Choosing N-representability conditions beyond P, Q and G: 6 electrons in 5 orbitals of alanine with its O5–C4–O6–H13 dihedral at 60°

Alanine (C₃H₇NO₂, SMILES CC(N)C(=O)O, with its heavy atoms numbered from the left), turned about its C4–O6 bond so that the dihedral O5–C4–O6–H13 is 60° (from 1°). Bond lengths in Å: C4–O5 1.20; C4–O6 1.34. We keep 6 electrons in 5 localized RHF/6-31G orbitals, and freeze the other 42. Filled in the mean field: 1 = σ(C4–O6), 2 = sp(O6), 3 = π(C4–O5). Empty: 4 = π*(C4–O5), 5 = σ*(C4–O6).

H = Σ h_pq E_pq + ½ Σ (pq|rs)(E_pq E_rs − δ_qr E_ps), where E_pq = a_p†a_q + b_p†b_q, and a and b annihilate up and down electrons. Our bounds are for this finite model, defined by these rounded integrals, with h_pq = h_qp, (pq|rs) = (qp|rs) = (rs|pq) and all others zero. Repulsion integrals under 6 were replaced by their mean field. All energies are in millihartree.
h11 = −3762, h22 = −3290, h33 = −2297, h44 = −2157, h55 = −2420, h12 = −287, h13 = −5, h14 = −10, h15 = 262, h23 = −57, h24 = 95, h25 = 109, h34 = −172, h35 = 12, h45 = −14
(11|11) = 841, (11|22) = 591, (11|33) = 342, (11|44) = 453, (11|55) = 714, (22|22) = 877, (22|33) = 241, (22|44) = 321, (22|55) = 529, (33|33) = 590, (33|44) = 513, (33|55) = 388, (44|44) = 554, (44|55) = 493, (55|55) = 680
(12|12) = 36, (13|13) = 7, (14|14) = 18, (15|15) = 178, (24|24) = 22, (25|25) = 36, (34|34) = 151, (35|35) = 11, (45|45) = 31
(11|12) = 29, (11|15) = −86, (11|23) = 12, (11|24) = −24, (11|25) = −51, (11|34) = 92, (11|35) = −6, (11|45) = 8, (22|12) = 33, (22|15) = −160, (22|24) = −90, (22|25) = 19, (22|34) = 50, (22|45) = 11, (33|15) = 64, (33|23) = −9, (33|24) = 30, (33|25) = −26, (33|34) = −101, (44|15) = 80, (44|24) = 25, (44|25) = −35, (44|34) = 17, (55|12) = 11, (55|15) = −19, (55|23) = 11, (55|24) = −12, (55|25) = −42, (55|34) = 86, (55|45) = 6
(12|13) = 6, (12|15) = −25, (12|24) = −10, (12|25) = −23, (12|45) = 14, (13|14) = 10, (13|35) = 8, (13|45) = 13, (14|25) = 6, (14|35) = 12, (14|45) = 20, (15|23) = 6, (15|24) = 37, (15|25) = −13, (15|34) = 25, (23|34) = 17, (24|45) = −7, (25|34) = −9, (35|45) = 15

How cheaply can we bound the energy E of the lowest singlet to within 0.15? The variational 2-RDM (two-electron reduced density matrix) lower bound, or bootstrap, is a semidefinite program. Its unknowns are the one- and two-body moments (expectation values), and it minimizes ⟨H⟩ under conditions that the true state meets. The moments that it finds, the minimizer, need not be those of any state. They can be taken real, and averaged over spin rotations. We start with the sum rules ⟨N⟩ = 6, ⟨E_pq N⟩ = 6⟨E_pq⟩ and ⟨S²⟩ = 0, and with ⟨O†O⟩ ≥ 0 for every O that removes two electrons (the P condition), adds two (Q) or moves one (G). At each step we try further conditions, going on to larger ones, up to a limit, if none gains much. We shortlist them by their results, and from that list keep the cheapest that meets the target, or else the cheapest that gains at least three quarters as much as the best.

For orbital 1, say, α1 = a1†a1, β1 = b1†b1, α1′ = 1 − α1, n1 = E11, m1 = 2 − n1, S1 is its spin, and z1, s1 and d1 project on zero, single and double occupation. A configuration lists the number of electrons in each orbital. The upper bound comes from a trial state, here the lowest singlet eigenvector, at −11822.636. Its main configurations, with their weights rounded down, are 22200 96.3%, 22020 2.5%, 02202 0.52%, 22110 0.19%, 11211 0.09%, 12111 0.06%. Numbers are computed in floating point unless they are called proved. Proved bounds are rounded outwards. Unproved energies and gains can be off by 1 in their last digit, as we round them so that they add up. Working uses the printed numbers, an expectation value given without working uses the unrounded moments, and a 0 may be a small number rounded.

Step 1. P, Q and G give −11823.835, which leaves a gap of 1.199. We show a few of the moments, rounded, in units of 10⁻⁵. We mostly pick ones that differ a lot from the trial state's, or that a test below depends on.
moment | meaning | trial state | minimizer
z3 | π(C4–O5) empty | 2603 | 2646
m1m3 | holes in σ(C4–O6) times holes in π(C4–O5) | 132 | 619
m1n4 | holes in σ(C4–O6) times electrons in π*(C4–O5) | 258 | 705
m3n4 | holes in π(C4–O5) times electrons in π*(C4–O5) | 10704 | 10942
m3n5 | holes in π(C4–O5) times electrons in σ*(C4–O6) | 159 | 618
E51² | a pair from σ(C4–O6) to σ*(C4–O6) | −14698 | −15149
E31E54 | electrons from σ(C4–O6) to π(C4–O5) and from π*(C4–O5) to σ*(C4–O6) | −1167 | −1838
Against the trial state, the minimizer changes the terms of H that move no electrons by +1.46. Among the others, it saves most on moving a pair from σ(C4–O6) to σ*(C4–O6) (−0.80), then two electrons from σ(C4–O6) and π(C4–O5) to π*(C4–O5) and σ*(C4–O6) (−0.74), then a pair from π(C4–O5) to π*(C4–O5) (−0.37).
With K = n4 + n5 electrons excited, ⟨K(K − 1)⟩/⟨K⟩ would be 1 for double excitations alone. It is 0.99 in the trial state and 1.14 in the minimizer, whose excitations come in larger bunches.

To find the numbered tests, we scan thousands of simple inequalities at the minimizer, and pick a few that it breaks, favouring short ones with a large estimated gain. For contrast, we sometimes add one that it meets.

(1) X = n4 − m3, the electrons in π(C4–O5) and π*(C4–O5) less 2, takes integer values, so X² ≥ X.
⟨X⟩ = ⟨n4 − m3⟩ = 5730 − 5580 = 150
⟨X²⟩ = ⟨m3 + n4 + 2 z3 + 2 d4 − 2 m3n4⟩ = 5580 + 5730 + 2(2646) + 2(2706) − 2(10942) = 130
⟨½X(X − 1)⟩ = ½(130) − ½(150) = −10, which is impossible. The trial state gives 22.9.

(2) W = S1·S5 − 3 S1·S4 vanishes unless σ(C4–O6) has an unpaired electron. If only orbital 5 has one too, W ≥ −¾, and if only 4 has, W ≥ −¾. If both have, W is −½ in the quartet and ½ ± ½√13 in the doublets. So, rounding down, W ≥ −(11/8) s1.
⟨(11/8) s1 + S1·S5 − 3 S1·S4⟩ = (11/8)(157) + (−61) − 3(40) ≈ 35, so it holds. The trial state gives 142.

Erdahl's T2 condition is ⟨O†O + OO†⟩ ≥ 0 for any sum O of products of a creator followed by two annihilators. The three-body terms cancel.
(3) This tests the amplitude for moving two electrons from σ(C4–O6) and π*(C4–O5) to π(C4–O5) and σ*(C4–O6) with the T2 operators u = E13a4, v = E14a3 and w = E54a4, writing (u,v) for ⟨u†v + vu†⟩.
(u,u) = ⟨m3 − ½ m1m3 + ½ m1n4 − ½ m3n4 − 2 S1·S3⟩ = 5580 − ½(619) + ½(705) − ½(10942) − 2(−43) = 238
(v,v) = ⟨m3 − ½ m1m3 + ½ m1n4 − ½ m3n4 − 2 S1·S4⟩ = 5580 − ½(619) + ½(705) − ½(10942) − 2(40) = 72
(w,w) = ⟨½ n5 + d4 − ½ n4n5⟩ = ½(1528) + 2706 − ½(754) = 3093
(u,v) = ⟨−½ m3 + ¼ m1m3 − ¼ m1n4 + ¼ m3n4 + S1·S3 + S1·S4 − S3·S4⟩ = −½(5580) + ¼(619) − ¼(705) + ¼(10942) + (−43) + 40 − (−161) = 82
(u,w) = ⟨½ E31E54⟩ = ½(−1838) = −919
(v,w) = ⟨−½ E31E54 − ½ E51E34⟩ = −½(−1838) − ½(875) = 481.5
For O = 3u − 3v + w, (O,O) = 9(238) + 9(72) + 3093 − 18(82) + 6(−919) − 6(481.5) = −3996, which is impossible. The trial state gives 1817.

T1 is like T2, but for products of three annihilators.
(4) This tests the amplitude for moving two electrons from σ(C4–O6) and π*(C4–O5) to π(C4–O5) and σ*(C4–O6) with the T1 operators u = b1a3a4, v = a1b1a5 and w = a3b3a5.
(u,u) = ⟨β1α3α4 + β1′α3′α4′⟩ = ⟨½ n4 + ¼ m1m3 − ¼ m1n4 − ¼ m3n4 − ⅓ S1·S3 − ⅓ S1·S4 + ⅓ S3·S4⟩ = ½(5730) + ¼(619) − ¼(705) − ¼(10942) − ⅓(−43) − ⅓(40) + ⅓(−161) ≈ 55
(v,v) = ⟨α1β1α5 + α1′β1′α5′⟩ = ⟨½ n5 + z1 − ½ m1n5⟩ = ½(1528) + 609 − ½(2664) = 41
(w,w) = ⟨α3β3α5 + α3′β3′α5′⟩ = ⟨½ n5 + z3 − ½ m3n5⟩ = ½(1528) + 2646 − ½(618) = 3101
(u,v) = ⟨−a1†a5†a4a3⟩ = ⟨−⅙ E13E54 + ⅙ E53E14⟩ = −⅙(−37) + ⅙(−32) ≈ 0.8
(u,w) = ⟨−a5†b3†b1a4⟩ = ⟨−⅓ E31E54 − ⅙ E51E34⟩ = −⅓(−1838) − ⅙(875) ≈ 467
(v,w) = ⟨a3†b3†b1a1⟩ = ⟨½ E31²⟩ = ½(610) = 305
For O = 4u + 3v − w, (O,O) = 16(55) + 9(41) + 3101 + 24(0.8) − 8(467) − 6(305) ≈ −1197, which is impossible. The trial state gives 2077.

Braces limit O to some orbitals. Three sets in braces give the orbitals for each of O's three factors. Doublet or quartet limits O to that spin. We can ask that a few orbitals have a positive reduced density matrix, with only the electron numbers and spins that the other orbitals can complete. Its higher moments are new unknowns, shared with any other condition on those orbitals.
A condition's cost is its number of Lagrange multipliers: one for an equation or inequality, and r(r + 1)/2 for each spin block with r rows, which makes 1000 for P, Q and G. Its least eigenvalue is that of its matrix at the current minimizer, in the moments' units, with a row for each distinct product of operators. Its gain is the rise in the bound when we add it and solve again. A density matrix has a row for each allowed state. Higher moments are chosen to make the least eigenvalue as large as possible, even where kept conditions share them.
To search for good orbitals for a type of condition, we estimate the gains of many choices, solve with up to three of the most promising, and list the best. Other candidates may just take the orbitals of a numbered test. In all we solve with 14 conditions, and list 8.
condition | cost | least eigenvalue | gain
(3) with any coefficients | 6 | −222 | 0.293
density matrix of {3,4} | 15 | −1.2 | 0.006
density matrix of {1,2} | 15 | 1.8 | 0.000
doublet T2 on {1,5}†{3,4}{3,4} | 36 | −97 | 0.398
T1 on {1,3}{1,3}{4,5} | 39 | −80 | 0.227
doublet T1 on {1,3}{4,5}{1,2,3} | 136 | −115 | 0.524
quartet T2 on {1,3,4}†{1,4,5}{3,4,5} | 171 | −115 | 0.533
T1 on {1,3,4,5} | 220 | −138 | 0.523
We keep doublet T1 on {1,3}{4,5}{1,2,3}, and the gap falls to 0.675.

Step 2.
moment | meaning | trial state | minimizer
m1m3 | holes in σ(C4–O6) times holes in π(C4–O5) | 132 | 394
m1n5 | holes in σ(C4–O6) times electrons in σ*(C4–O6) | 2443 | 2533
m3n4 | holes in π(C4–O5) times electrons in π*(C4–O5) | 10704 | 10872
n4n5 | electrons in π*(C4–O5) times electrons in σ*(C4–O6) | 257 | 528
E41E53 | electrons from σ(C4–O6) to π*(C4–O5) and from π(C4–O5) to σ*(C4–O6) | −1813 | −3089

(5) This tests the amplitude for moving a pair from σ(C4–O6) to sp(O6) with the T1 operators u = a1b1a5, v = a1a2b5 and w = a2b2a5.
(u,u) = ⟨α1β1α5 + α1′β1′α5′⟩ = ⟨½ n5 + z1 − ½ m1n5⟩ = 39
(v,v) = ⟨α1α2β5 + α1′α2′β5′⟩ = ⟨½ n5 + ¼ m1m2 − ¼ m1n5 − ¼ m2n5 + ⅓ S1·S2 − ⅓ S1·S5 − ⅓ S2·S5⟩ = 51
(w,w) = ⟨α2β2α5 + α2′β2′α5′⟩ = ⟨½ n5 + z2 − ½ m2n5⟩ = 616
(u,v) = ⟨−a2†b5†b1a5⟩ = ⟨−⅙ E21n5 − ⅓ E51E25⟩ = 11
(u,w) = ⟨a2†b2†b1a1⟩ = ⟨½ E21²⟩ = 164
(v,w) = ⟨a5†b2†b5a1⟩ = ⟨⅙ E21n5 + ⅓ E51E25⟩ = −11
For O = 4u − v − w, (O,O) = 16(39) + 51 + 616 − 8(11) − 8(164) + 2(−11) = −131, which is impossible. The trial state gives 221.

(6) An odd number of electrons in sp(O6) and π*(C4–O5) leaves a net spin. With Y = m2 + 2 m3 − n4 − 1 and T = S2 + S4, Y + 2Tz is odd, so its square is at least 1, and averaging over rotations gives 3Y² + 4T² ≥ 3.
⟨Y²⟩ = ⟨1 − m2 + 3 n4 + 2 z2 + 8 z3 + 2 d4 + 4 m2m3 − 2 m2n4 − 4 m3n4⟩ = 100000 − 349 + 3(5748) + 2(71) + 8(2626) + 2(2694) + 4(69) − 2(319) − 4(10872) = 99583
⟨T²⟩ = ⟨¾ s2 + ¾ s4 + 2 S2·S4⟩ = ¾(207) + ¾(361) + 2(−84) = 258
⟨3Y² + 4T² − 3⟩ = 3(99583) + 4(258) − 300000 = −219, which is impossible. The trial state gives 378.

(7) This tests the amplitude for moving two electrons from σ(C4–O6) and π*(C4–O5) to π(C4–O5) and σ*(C4–O6) with the T2 operators u = E31a5, v = E35a1 and w = E45a5.
(u,u) = ⟨m1 − ½ m1m3 − ½ m1n5 + ½ m3n5 − 2 S1·S3⟩ = 181
(v,v) = ⟨m1 − ½ m1m3 − ½ m1n5 + ½ m3n5 − 2 S3·S5⟩ = 59
(w,w) = ⟨½ n4 + d5 − ½ n4n5⟩ = 3265
(u,v) = ⟨−½ m1 + ¼ m1m3 + ¼ m1n5 − ¼ m3n5 + S1·S3 − S1·S5 + S3·S5⟩ = −17
(u,w) = ⟨½ E31E54⟩ = −764
(v,w) = ⟨−½ E31E54 − ½ E51E34⟩ = 350
For O = 3u − 2v + w, (O,O) = 9(181) + 4(59) + 3265 − 12(−17) + 6(−764) − 4(350) = −650, which is impossible. The trial state gives 1262.

We solve with 18 conditions, and list 11.
condition | cost | least eigenvalue | gain
T1 on {5}{1,2}{1,2} | 11 | −8.2 | 0.013
(6) for every choice of orbitals | 30 | – | 0.004
density matrix of {1,4,5} | 91 | −5.6 | 0.096
density matrix of {2,3,4} | 91 | −2.6 | 0.048
(7) for every choice of orbitals | 120 | – | 0.023
T2 on {1,3,5}†{4}{1,3,4} | 141 | −36 | 0.096
density matrices of all pairs | 150 | −0.24 | 0.000
quartet T2 on {1,3,4}†{1,4,5}{3,4,5} | 171 | −38 | 0.135
density matrices of {1,2,5} and {1,4,5} | 182 | −5.6 | 0.177
T1 on {1,3,4,5} | 220 | −54 | 0.092
doublet T2 on {1,2,5}†{2,4}{3,4} | 231 | −48 | 0.170
We keep quartet T2 on {1,3,4}†{1,4,5}{3,4,5}, and the gap falls to 0.540.

Step 3.
moment | meaning | trial state | minimizer
m1n5 | holes in σ(C4–O6) times electrons in σ*(C4–O6) | 2443 | 2537
m3n4 | holes in π(C4–O5) times electrons in π*(C4–O5) | 10704 | 10863
m3n5 | holes in π(C4–O5) times electrons in σ*(C4–O6) | 159 | 345
n4n5 | electrons in π*(C4–O5) times electrons in σ*(C4–O6) | 257 | 485
E41E53 | electrons from σ(C4–O6) to π*(C4–O5) and from π(C4–O5) to σ*(C4–O6) | −1813 | −2838

(8) This tests the amplitude for moving a pair from σ(C4–O6) to sp(O6) with the T1 operators u = a1b1a5, v = a2b2a5 and w = a1a5b5.
(u,u) = ⟨α1β1α5 + α1′β1′α5′⟩ = ⟨½ n5 + z1 − ½ m1n5⟩ = ½(1484) + 560 − ½(2537) = 33.5
(v,v) = ⟨α2β2α5 + α2′β2′α5′⟩ = ⟨½ n5 + z2 − ½ m2n5⟩ = ½(1484) + 63 − ½(390) = 610
(w,w) = ⟨α1α5β5 + α1′α5′β5′⟩ = ⟨½ m1 + d5 − ½ m1n5⟩ = ½(1338) + 652 − ½(2537) = 52.5
(u,v) = ⟨a2†b2†b1a1⟩ = ⟨½ E21²⟩ = ½(305) = 152.5
(u,w) = ⟨b5†b1α1′ − b5†b1α5⟩ = ⟨−½ E51n5 + ½ E51m1⟩ = −½(−63) + ½(−47) = 8
(v,w) = ⟨−a1†b5†b2a2⟩ = ⟨−½ E12E52⟩ = −½(9) = −4.5
For O = 8u − 2v − w, (O,O) = 64(33.5) + 4(610) + 52.5 − 32(152.5) − 16(8) + 4(−4.5) = −389.5, which is impossible. The trial state gives 950. Mixing in 389.5/1339.5 ≈ 29% of the trial state would repair it, so alone it can close at most that much of the gap.

(9) This tests the amplitude for moving an electron from π(C4–O5) to π*(C4–O5) with the T2 operators u = E14a3, v = E54a3, w = E13a3 and x = E54a4.
(u,u) = ⟨m3 − ½ m1m3 + ½ m1n4 − ½ m3n4 − 2 S1·S4⟩ = 103
(v,v) = ⟨n4 − ½ m3n4 + ½ m3n5 − ½ n4n5 − 2 S4·S5⟩ = 379
(w,w) = ⟨½ m1 + z3 − ½ m1m3⟩ = 3156
(x,x) = ⟨½ n5 + d4 − ½ n4n5⟩ = 3177
(u,v) = ⟨½ E51m3 + E41E54⟩ = −110
(u,w) = ⟨−½ E43m3 + ½ E41E13⟩ = 529
(u,x) = ⟨−½ E31E54 − ½ E51E34⟩ = 314
(v,w) = ⟨½ E31E54⟩ = −718
(v,x) = ⟨½ E43n4 − ½ E43n5 − ½ E53E45⟩ = −511
(w,x) = 0
For O = 12u − 4v − 3w − 2x, (O,O) = 144(103) + 16(379) + 9(3156) + 4(3177) − 96(−110) − 72(529) − 48(314) + 24(−718) + 16(−511) + 12(0) = −6000, which is impossible. The trial state gives 8997.

T2′ extends T2 by letting each of its two squares add its own single annihilators, on any of the same orbitals, to O. The Brillouin conditions are ⟨[H, E_pq]⟩ = 0, which holds in any eigenstate.
We solve with 25 conditions, and list 12.
condition | cost | least eigenvalue | gain
(8) alone | 1 | – | 0.007
(9) with any coefficients | 10 | −36 | 0.019
Brillouin conditions | 10 | – | 0.007
density matrix of {1,2} | 15 | 4.9 | 0.000
T1 on {1,2,5} | 37 | −16 | 0.023
T2′ on {1,2} | 81 | 19 | 0.000
doublet T1 on {4,5}{1,2,4}{1,2,5} | 171 | −17 | 0.052
density matrices of {1,2,5} and {1,4,5} | 182 | −2.8 | 0.093
T1 on {1,2,4,5} | 220 | −20 | 0.060
doublet T2 on {1,2,5}†{2,4}{3,4} | 231 | −31 | 0.076
quartet T2 on {1,2,3,4,5}†{1,4,5}{2,4,5} | 465 | −40 | 0.251
density matrix of {1,2,4,5} | 475 | −4.5 | 0.304
We keep quartet T2 on {1,2,3,4,5}†{1,4,5}{2,4,5}, and the gap falls to 0.289.

Step 4. The unit is now 10⁻⁴.
moment | meaning | trial state | minimizer
m1m3 | holes in σ(C4–O6) times holes in π(C4–O5) | 13 | 23
m3n5 | holes in π(C4–O5) times electrons in σ*(C4–O6) | 16 | 28
n4n5 | electrons in π*(C4–O5) times electrons in σ*(C4–O6) | 26 | 39
E43² | a pair from π(C4–O5) to π*(C4–O5) | −3175 | −3186
E41E53 | electrons from σ(C4–O6) to π*(C4–O5) and from π(C4–O5) to σ*(C4–O6) | −181 | −238
Against the trial state, the minimizer changes the terms of H that move no electrons by +0.547. Among the others, it saves most on moving two electrons from σ(C4–O6) and π(C4–O5) to π*(C4–O5) and σ*(C4–O6) (−0.214), then a pair from π(C4–O5) to π*(C4–O5) (−0.160), then two electrons from sp(O6) and π(C4–O5) to π*(C4–O5) and σ*(C4–O6) (−0.093).

We solve with 13 conditions, and list 7.
condition | cost | least eigenvalue | gain
Brillouin conditions | 10 | – | 0.002
T2 on {1,3,5}†{3}{2,4} | 99 | −0.40 | 0.004
density matrices of all pairs | 150 | 0.05 | 0.000
quartet T2 on {1,2,3}†{1,4,5}{3,4,5} | 171 | −0.50 | 0.012
T1 on {1,2,3,4} | 220 | −1.6 | 0.032
density matrix of {1,2,4,5} | 475 | −0.16 | 0.186
doublet T2 on {1,2,3,5}†{3,4}{2,3,4} | 528 | −2.1 | 0.054
We keep the density matrix of {1,2,4,5}, and the gap falls to 0.103.

These four additions cost 1247, and meet the target. Leaving out each addition in turn would lose 0.000, 0.000, 0.133 and 0.186. So quartet T2 on {1,3,4}†{1,4,5}{3,4,5}, the costliest that the target can spare, could now be dropped, which would save 171 and leave a gap of 0.103. For comparison, P, Q and G would leave 0.112 with all of T1 at a cost of 875, or 0.002 with all of T2′ at a cost of 10455.

For the conditions that we kept, the Lagrange multipliers write H as a constant plus terms with nonnegative expectation values (a sum-of-squares certificate, too long to print). Rounding them and the trial state, checking in exact arithmetic and rounding the result outwards proves −11822.740 ≤ E ≤ −11822.636.
Evaluating the certificate in the trial state shows where the remaining gap is, rounded so as to add up: 0.008 in P, 0.011 in Q, 0.052 in G, 0.027 in quartet T2 on {1,2,3,4,5}†{1,4,5}{2,4,5} and 0.005 in the density matrix of {1,2,4,5}. The other conditions have under 0.001 each.